Raising a 2-RDM bound without knowing the answer: 10 electrons in 7 orbitals of hydrogen thioperoxide with its S–H4 bond stretched to 2.60 Å

Hydrogen thioperoxide (H₂OS, SMILES OS), with its S–H4 bond stretched from 1.35 to 2.60 Å. Bond lengths in Å: O–S 1.66. We keep 10 electrons in 7 atom-centred combinations of RHF/6-31G* orbitals, and freeze the other 16. They are 1 = sp(O→S), 2 = sp(S→O), 3 = p(S→H4), 4 = s(H4), 5 = s(S), 6 = p(O), 7 = p(S).

H = Σ h_pq E_pq + ½ Σ (pq|rs)(E_pq E_rs − δ_qr E_ps), where E_pq = a_p†a_q + b_p†b_q, and a and b annihilate up and down electrons. Our bounds are for this finite model, defined by these rounded integrals, with h_pq = h_qp, (pq|rs) = (qp|rs) = (rs|pq) and all others zero. Repulsion integrals under 3 were replaced by their mean field. All energies are in millihartree.
h11 = −4590, h22 = −3993, h33 = −3647, h44 = −2214, h55 = −4070, h66 = −3995, h77 = −3639, h12 = −444, h13 = −8, h14 = 5, h15 = −56, h16 = −9, h17 = 1, h23 = −40, h24 = −3, h25 = −349, h26 = −1, h34 = 13, h35 = −100, h36 = −92, h37 = 1, h45 = −17, h46 = 3, h47 = −4, h56 = 11, h67 = 15
(11|11) = 966, (11|22) = 442, (11|33) = 318, (11|44) = 171, (11|55) = 302, (11|66) = 746, (11|77) = 320, (22|22) = 557, (22|33) = 446, (22|44) = 197, (22|55) = 473, (22|66) = 359, (22|77) = 450, (33|33) = 481, (33|44) = 233, (33|55) = 468, (33|66) = 281, (33|77) = 424, (44|44) = 637, (44|55) = 197, (44|66) = 166, (44|77) = 197, (55|55) = 556, (55|66) = 261, (55|77) = 480, (66|66) = 771, (66|77) = 277, (77|77) = 482
(12|12) = 20, (15|15) = 4, (16|16) = 65, (23|23) = 35, (25|25) = 74, (26|26) = 6, (27|27) = 35, (34|34) = 5, (35|35) = 94, (36|36) = 3, (37|37) = 28, (57|57) = 103
(11|12) = 20, (11|13) = −3, (11|14) = −3, (11|15) = −33, (11|23) = 9, (11|25) = 74, (11|34) = −7, (11|36) = 4, (22|12) = 38, (22|14) = −3, (22|15) = 6, (22|23) = 5, (22|25) = 54, (22|34) = −13, (22|35) = 3, (22|36) = 9, (33|12) = 11, (33|15) = 3, (33|16) = 3, (33|23) = 8, (33|25) = 16, (33|26) = 4, (33|34) = −8, (33|35) = 27, (44|14) = 3, (44|16) = 6, (44|23) = 7, (44|26) = 7, (44|34) = −8, (44|35) = 38, (44|45) = −8, (44|46) = 8, (55|15) = 12, (55|23) = −9, (55|25) = −27, (55|26) = −3, (55|34) = −13, (55|35) = −15, (55|36) = −5, (66|12) = 3, (66|13) = −3, (66|15) = −28, (66|23) = 6, (66|25) = 57, (66|34) = −5, (66|36) = −3, (77|12) = 12, (77|15) = 3, (77|25) = 18, (77|34) = −10, (77|35) = 6
(12|25) = 22, (12|36) = 6, (15|25) = −10, (16|23) = 11, (16|26) = 5, (16|35) = 9, (16|56) = −3, (23|24) = −3, (23|25) = 4, (23|26) = 9, (23|35) = 21, (23|56) = 3, (24|35) = −4, (25|34) = −3, (25|35) = −8, (25|36) = 9, (26|35) = 12, (27|37) = 3, (27|57) = 22, (34|35) = 7, (35|45) = −6, (35|56) = −4, (37|57) = 9

We want a good lower bound on the energy E of the lowest singlet, and will compare with a trial state only at the end. The variational 2-RDM (two-electron reduced density matrix) lower bound, or bootstrap, is a semidefinite program. Its unknowns are the one- and two-body moments (expectation values), and it minimizes ⟨H⟩ under conditions that the true state meets. The moments that it finds, the minimizer, need not be those of any state. They can be taken real, and averaged over spin rotations. We start with the sum rules ⟨N⟩ = 10, ⟨E_pq N⟩ = 10⟨E_pq⟩ and ⟨S²⟩ = 0, and with ⟨O†O⟩ ≥ 0 for every O that removes two electrons (the P condition), adds two (Q) or moves one (G). At each step we try further conditions, going on to larger ones, up to a limit, if none gains much. We shortlist them by their results, and from that list keep the cheapest that gains at least half as much as the best.

For orbital 1, say, n1 = E11, m1 = 2 − n1, q1 = n1 − 1, S1 is its spin, and z1 and s1 project on zero and single occupation. Numbers are computed in floating point unless they are called proved. Proved bounds are rounded outwards. Unproved energies and gains can be off by 1 in their last digit, as we round them so that they add up. Working uses the printed numbers, an expectation value given without working uses the unrounded moments, and a 0 may be a small number rounded.

Step 1. P, Q and G give −22638.733. We show a few of the moments, rounded, in units of 10⁻⁴.
moment | meaning | minimizer
q1 | excess electrons in sp(O→S) | 3375
q2 | excess electrons in sp(S→O) | −3296
m6 | holes in p(O) | 1375
q1q2 | excess electrons in sp(O→S) times excess electrons in sp(S→O) | −4752
q3m6 | excess electrons in p(S→H4) times holes in p(O) | 1215
q3q4 | excess electrons in p(S→H4) times excess electrons in s(H4) | −849
S3·S4 | spin correlation of p(S→H4) and s(H4) | −5760
S1·S2 | spin correlation of sp(O→S) and sp(S→O) | −3864
S4·S6 | spin correlation of s(H4) and p(O) | −903
E21 | an electron from sp(O→S) to sp(S→O) | 9102
E43 | an electron from p(S→H4) to s(H4) | 5532
E12E36 | electrons from sp(S→O) to sp(O→S) and from p(O) to p(S→H4) | 3625

Erdahl's T1 condition is ⟨O†O + OO†⟩ ≥ 0 for any sum O of products of three annihilators. The three-body terms cancel. T2 is like T1, but for products of a creator followed by two annihilators. The negative eigenvalues of the whole T1 matrix, over spin orbitals, add up to −164 in those units, with most weight on products of the orbitals 122 (12%), 344 (9%), 144 (7%) and 112 (7%). Those of T2 add up to −2476, led by 3†12 (3%), 4†23 (2%), 1†12 (2%) and 3†14 (2%).

To find the numbered tests, we scan thousands of simple inequalities at the minimizer, and pick a few that it breaks, favouring short ones with a large estimated gain.

(1) The spin of s(H4) can couple to p(S) only while that holds one electron, and S4·S7 is −¾ in a singlet and ¼ in a triplet. So S4·S7 ≥ −¾ s7.
⟨¾ s7 + S4·S7⟩ = ¾(16) + (−17) = −5, which is impossible.

T2′ extends T2 by letting each of its two squares add its own single annihilators, on any of the same orbitals, to O. Three sets in braces give the orbitals for each of O's three factors. Doublet or quartet limits O to that spin. We can ask that a few orbitals have a positive reduced density matrix, with only the electron numbers and spins that the other orbitals can complete. Its higher moments are new unknowns, shared with any other condition on those orbitals.
A condition's cost is its number of Lagrange multipliers: one for an equation or inequality, and r(r + 1)/2 for each spin block with r rows, which makes 3724 for P, Q and G. Its least eigenvalue is that of its matrix at the current minimizer, in the moments' units, with a row for each distinct product of operators. Its gain is the rise in the bound when we add it and solve again. A density matrix has a row for each allowed state. Higher moments are chosen to make the least eigenvalue as large as possible, even where kept conditions share them.
To search for good orbitals for a type of condition, we estimate the gains of many choices, solve with up to three of the most promising, and list the best. Other candidates may just take the orbitals of a numbered test. In all we solve with 10 conditions, and list 7.
condition | cost | least eigenvalue | gain
density matrix of {4,7} | 15 | −0.83 | 0.017
(1) for every choice of orbitals | 42 | – | 0.017
T2′ on {1,2}†{1,3}{2,3} | 231 | −7.5 | 0.022
density matrices of {1,2,3}, {3,4,7} and {4,6,7} | 273 | −1.7 | 0.188
density matrix of {1,2,3,5} | 507 | −1.4 | 0.700
quartet T1 | 630 | 9.6 | 0.000
T1 on {1,2}{1,3,4}{1,3,4,5,6} | 808 | −12 | 0.039
We keep the density matrix of {1,2,3,5}, and the bound rises to −22638.033.

Step 2. From here on we mostly pick moments that have changed a lot, or that a test below depends on.
moment | meaning | last minimizer | minimizer
S1·S4 | spin correlation of sp(O→S) and s(H4) | 187 | 32
S2·S3 | spin correlation of sp(S→O) and p(S→H4) | 222 | 69
S2·S4 | spin correlation of sp(S→O) and s(H4) | −202 | −43
E25 | an electron from s(S) to sp(S→O) | 132 | 140
E36 | an electron from p(O) to p(S→H4) | 3289 | 3321

The negative eigenvalues of T1 add up to −129, led by 344 (18%), 122 (8%), 445 (8%) and 446 (7%). Those of T2 add up to −1773, led by 3†12 (2%), 4†23 (2%), 4†34 (2%) and 4†12 (2%).

Braces limit O to some orbitals. The stability condition is ⟨[O†, [H, O]]⟩ ≥ 0 for every combination O of the E_pq, which keeps N and S and so can't lower the energy.
We solve with 24 conditions, and list 12. From a long list like this one we also drop some at random, but never the best of all.
condition | cost | least eigenvalue | gain
quartet T1 on {1,2,3,4,5,6} | 210 | 10 | 0.000
density matrices of {1,2,3}, {3,4,7} and {4,6,7} | 273 | −0.49 | 0.043
density matrices of {1,4,7}, {3,4,7}, {4,5,7} and {4,6,7} | 364 | −0.49 | 0.043
T2′ on {3,4,7} | 606 | −4.1 | 0.029
density matrices of {1,2,4,5} and {3,4,5,6} | 1014 | −0.44 | 0.447
T1 on {1,4}{3,5,6}{1,2,3,4,5,6} | 1023 | −6.8 | 0.032
stability condition | 1225 | – | 0.000
T2′ on {1,2,3,4,5,6}†{3,4,6}{3,4,6} | 2382 | −9.7 | 0.060
quartet T2 on {1,2,3,4,5,6,7}†{2,4,5,6}{3,4,5,6} | 2485 | −9.1 | 0.316
T1 on {1,2,3,4,5,6} | 2695 | −15 | 0.088
T2′ on {1,2,3,4,5,6}†{1,4}{2,3,4,5} | 6156 | −14 | 0.405
all of T1 | 6958 | −18 | 0.371
We keep the density matrices of {1,2,4,5} and {3,4,5,6}, and the bound rises to −22637.586.

Step 3.
moment | meaning | last minimizer | minimizer
z7 | p(S) empty | 13 | 14
S1·S4 | spin correlation of sp(O→S) and s(H4) | 32 | 45
S2·S4 | spin correlation of sp(S→O) and s(H4) | −43 | −54
S4·S7 | spin correlation of s(H4) and p(S) | −18 | −22
E35E26 | electrons from s(S) to p(S→H4) and from p(O) to sp(S→O) | −251 | −306

The negative eigenvalues of T1 add up to −72, led by 226 (13%), 122 (11%), 344 (10%) and 126 (9%). Those of T2 add up to −1107, led by 4†23 (2%), 7†47 (2%), 7†16 (2%) and 3†24 (2%).

(2) W = 3 S4·S7 + S1·S7 vanishes unless p(S) has an unpaired electron. If only orbital 4 has one too, W ≥ −9/4, and if only 1 has, W ≥ −¾. If both have, W is 1 in the quartet and −1 ± ½√7 in the doublets. So, rounding down, W ≥ −(19/8) s7.
⟨(19/8) s7 + 3 S4·S7 + S1·S7⟩ = (19/8)(19) + 3(−22) + 0 ≈ −20.9, which is impossible.

We solve with 12 conditions, and list 9.
condition | cost | least eigenvalue | gain
(2) for every choice of orbitals | 210 | – | 0.055
density matrices of {1,4,7}, {3,4,7}, {4,5,7} and {4,6,7} | 364 | −0.72 | 0.101
T2′ on {3,4,7}†{7}{1,2,3,4,6} | 1023 | −6.3 | 0.070
stability condition | 1225 | – | 0.000
quartet T2 on {2,3,4,5,7} | 1275 | −6.1 | 0.088
T2′ on {1,2,3,4,5,6}†{1,4}{2,3,4,5} | 6156 | −6.6 | 0.131
all of T1 | 6958 | −12 | 0.262
T2′ on {1,2,3,6,7}†{3,4}{1,2,3,4,5,6,7} | 10585 | −13 | 0.231
T2 on {1,3,4,5,6,7}†{1,3,4,6}{1,2,3,4,7} | 20961 | −9.6 | 0.195
The last addition has raised the gain of the density matrices of {1,4,7}, {3,4,7}, {4,5,7} and {4,6,7} from 0.043 to 0.101. We keep T2′ on {1,2,3,4,5,6}†{1,4}{2,3,4,5}, and the bound rises to −22637.455.

Step 4. The unit is now 10⁻⁵.
moment | meaning | last minimizer | minimizer
q2q4 | excess electrons in sp(S→O) times excess electrons in s(H4) | −121 | −177
q3q4 | excess electrons in p(S→H4) times excess electrons in s(H4) | −8440 | −8464
S1·S7 | spin correlation of sp(O→S) and p(S) | −3 | −2
S4·S7 | spin correlation of s(H4) and p(S) | −217 | −250
E21 | an electron from sp(O→S) to sp(S→O) | 91019 | 91042

The negative eigenvalues of T1 add up to −640, led by 122 (13%), 226 (12%), 446 (10%) and 112 (9%). Those of T2 add up to −8365, led by 7†47 (3%), 7†16 (3%), 6†47 (2%) and 7†12 (2%).

(3) An odd number of electrons in p(S→H4) and s(H4) leaves a net spin. With Y = q3 + q4 − 1 and T = S3 + S4 + 2 S7, Y + 2Tz is odd, so its square is at least 1, and averaging over rotations gives 3Y² + 4T² ≥ 3.
⟨Y²⟩ = ⟨3 − 2 q3 − 2 q4 − s3 − s4 + 2 q3q4⟩ = 300000 − 2(12964) − 2(1792) − 78282 − 89812 + 2(−8464) = 85466
⟨T²⟩ = ⟨¾ s3 + ¾ s4 + 3 s7 + 2 S3·S4 + 4 S3·S7 + 4 S4·S7⟩ = ¾(78282) + ¾(89812) + 3(228) + 2(−57488) + 4(4) + 4(−250) = 10794.5
⟨3Y² + 4T² − 3⟩ = 3(85466) + 4(10794.5) − 300000 = −424, which is impossible.

(4) The spin of p(S) can't pair fully with sp(O→S) and s(H4) at once. They have spin j ≤ 1, and its product with a spin ½ is at least −(j + 1)/2. So S7·(S1 + S4) ≥ −s7.
⟨s7 + S1·S7 + S4·S7⟩ = 228 + (−2) + (−250) = −24, which is impossible.

We solve with 8 conditions, and list 7.
condition | cost | least eigenvalue | gain
(3) alone | 1 | – | 0.009
(4) alone | 1 | – | 0.004
density matrix of {1,4,7} | 91 | −6.3 | 0.085
density matrix of {1,3,4,7} | 507 | −5.1 | 0.199
quartet T1 | 630 | 100 | 0.000
stability condition | 1225 | – | 0.000
T2′ on {1,4,5,6,7}†{1,2,3,4,7}{1,2,3,4,6,7} | 20805 | −101 | 0.281
We keep the density matrix of {1,3,4,7}, and the bound rises to −22637.256.

Step 5. The unit is now 10⁻⁴.
moment | meaning | last minimizer | minimizer
S2·S4 | spin correlation of sp(S→O) and s(H4) | −55 | −62
S4·S7 | spin correlation of s(H4) and p(S) | −25 | −15
S6·S7 | spin correlation of p(O) and p(S) | 5 | 0
E25 | an electron from s(S) to sp(S→O) | 140 | 144
E43 | an electron from p(S→H4) to s(H4) | 5527 | 5532

The negative eigenvalues of T2 add up to −565, led by 4†23 (2%), 2†34 (2%), 4†34 (2%) and 2†44 (2%).

We solve with 5 conditions, and list 4.
condition | cost | least eigenvalue | gain
density matrix of {3,4,6,7} | 507 | −0.10 | 0.016
quartet T2 | 10878 | −9.9 | 0.219
T2′ on {1,4,5,6,7}†{1,2,3,4,7}{1,2,3,4,6,7} | 20805 | −4.4 | 0.138
T2′ on {1,2,3,4,5}†{2,3,4,5}{1,2,3,4,5,6,7} | 27100 | −9.3 | 0.292
We keep quartet T2, and the bound rises to −22637.037.

Step 6.
moment | meaning | last minimizer | minimizer
m7 | holes in p(S) | 43 | 38
s3 | p(S→H4) singly occupied | 7836 | 7848
S4·S6 | spin correlation of s(H4) and p(O) | −913 | −907
E21 | an electron from sp(O→S) to sp(S→O) | 9105 | 9109
E43 | an electron from p(S→H4) to s(H4) | 5532 | 5537

The negative eigenvalues of T1 add up to −23, led by 344 (27%), 122 (16%), 112 (14%) and 446 (12%). Those of T2 add up to −82, led by 4†34 (7%), 1†12 (6%), 2†12 (3%) and 3†44 (3%).

We solve with 5 conditions, and list 4.
condition | cost | least eigenvalue | gain
density matrix of {1,2,3,6} | 507 | −0.08 | 0.064
quartet T1 | 630 | 3.2 | 0.000
T2′ on {1,2,3,4,5}†{2,3,4,5}{1,2,3,4,5,6,7} | 27100 | −3.6 | 0.144
T2′ on {1,2,3,4,5,6,7}†{1,2,3,4,5}{1,2,4,5,6} | 37443 | −5.3 | 0.361
We keep T2′ on {1,2,3,4,5,6,7}†{1,2,3,4,5}{1,2,4,5,6}, and the bound rises to −22636.676.

We stop here, as the conditions have grown too costly.

How much is still missing? The bound has risen by 2.057, while the sum of T2's negative eigenvalues, in units of 10⁻⁴, has gone from −2476 to −17. But that sum can't see what T2 itself misses, so a small one doesn't mean a small gap. To know, we need an upper bound.
A configuration lists the number of electrons in each orbital. The upper bound comes from a trial state, here the lowest singlet eigenvector, at −22636.433. Its main configurations, with their weights rounded down, are 1111222 41.6%, 2011222 29.1%, 2021212 7.2%, 0211222 6.1%, 1121212 4.2%, 1102222 2.4%. So the gap was 2.300 and is now 0.243, with 89% of it closed.

These six additions cost 56505. Leaving out each addition in turn would lose 0.050, 0.006, 0.000, 0.050, 0.011 and 0.361. So T2′ on {1,2,3,4,5,6}†{1,4}{2,3,4,5} could now be dropped. For comparison, P, Q and G would leave 1.853 with all of T1 at a cost of 6958, or 0.061 with all of T2′ at a cost of 74781.

For the conditions that we kept, the Lagrange multipliers write H as a constant plus terms with nonnegative expectation values (a sum-of-squares certificate, too long to print). Rounding them and the trial state, checking in exact arithmetic and rounding the result outwards proves −22636.677 ≤ E ≤ −22636.433.
Evaluating the certificate in the trial state shows where the remaining gap is, rounded so as to add up: 0.019 in P, 0.021 in Q, 0.008 in G, 0.004 in the density matrix of {1,2,3,5}, 0.007 in the density matrices of {1,2,4,5} and {3,4,5,6}, 0.017 in the density matrix of {1,3,4,7}, 0.014 in quartet T2 and 0.153 in T2′ on {1,2,3,4,5,6,7}†{1,2,3,4,5}{1,2,4,5,6}. The other condition has under 0.001.